Casimir bounds for a Heisenberg magnet in a field on an open chain of four sites

Site i has spin sᵢ and spin vector Sᵢ (ħ = 1). Enclose the lowest eigenvalue E₀ of
  H = 2S₁·S₂ + S₂·S₃ + 2S₃·S₄ − (7/2)Σᵢ Sᵢᶻ, with spin 3/2 on sites 1 and 4; 1/2 on sites 2 and 3

Giving each term its own lowest eigenvalue, E₀ ≥ −79/4. Larger blocks can do better, and the addition of angular momenta solves some of them.

If the spins of two groups of sites add up to p ≥ q, the scalar product of their spin vectors is at least −q(p + 1). Two groups of sites whose spins add up to p and q have, at total spin S, a scalar product of at least [S(S+1) − p(p+1) − q(q+1)]/2. When a block's field μ equals one of its allowed values of S, S(S+1)/2 − μS is least there. Allowing single bonds to take shares of the field, write H as the sum of the left sides in
  (1/4)S₁·S₂ ≥ −(1/4)·(1/2)·(5/2) = −5/16
  (7/4)[S₁·S₂ − 2(S₁ + S₂)ᶻ] ≥ (7/4)[(6 − 15/4 − 3/4)/2 − 4] = −91/16
  S₂·S₃ ≥ −(1/2)·(3/2) = −3/4
  (1/4)S₃·S₄ ≥ −5/16
  (7/4)[S₃·S₄ − 2(S₃ + S₄)ᶻ] ≥ (7/4)[(6 − 3/4 − 15/4)/2 − 4] = −91/16
The shared terms add up: 1/4 + 7/4 = 2 for S₁·S₂, S₃·S₄; −(7/4)·2 = −7/2 for S₁ᶻ, S₂ᶻ, S₃ᶻ, S₄ᶻ. So E₀ ≥ −51/4 = −12.75.

Allowing stars (a site with some of its neighbours), write H as the sum of the left sides in
  (7/4)[S₁·S₂ − 2(S₁ + S₂)ᶻ] ≥ −91/16
  (1/2)S₂·S₃ ≥ −(1/2)·(1/2)·(3/2) = −3/8
  (7/4)[S₃·S₄ − 2(S₃ + S₄)ᶻ] ≥ −91/16
  (1/4)S₂·(S₁ + S₃) ≥ −(1/4)·(1/2)·3 = −3/8
  (1/4)S₃·(S₂ + S₄) ≥ −3/8
Here 7/4 + 1/4 = 2 for S₁·S₂, S₃·S₄; −(7/4)·2 = −7/2 for S₁ᶻ, S₂ᶻ, S₃ᶻ, S₄ᶻ; 1/2 + 1/4 + 1/4 = 1 for S₂·S₃. So E₀ ≥ −25/2 = −12.5.

For an upper bound, take the state with
  S₁ and S₂ coupled to spin 1 up, with scalar product −5/4 and ⟨S₁ᶻ⟩ = 5/4, ⟨S₂ᶻ⟩ = −1/4
  S₃ and S₄ coupled to spin 1 up, with scalar product −5/4 and ⟨S₃ᶻ⟩ = −1/4, ⟨S₄ᶻ⟩ = 5/4
The moments follow from a rule: if spins p and q are coupled to total spin S with Sᶻ = S, the first has the mean z component [S(S+1) + p(p+1) − q(q+1)]/(2S + 2). A bond between separate factors of the state gives ⟨Sᵢᶻ⟩⟨Sⱼᶻ⟩. This gives ⟨H⟩ = 2·(−5/4) + (−1/4)·(−1/4) + 2·(−5/4) − (7/2)·2 = −191/16 = −11.9375.

Hence −12.5 ≤ E₀ ≤ −11.9375, a gap of 4.7% of the trial energy's depth below the spectrum's mean (at 0). Numerically (uncertified) E₀ ≈ −12.0413, so the lower bound has 82% of the slack.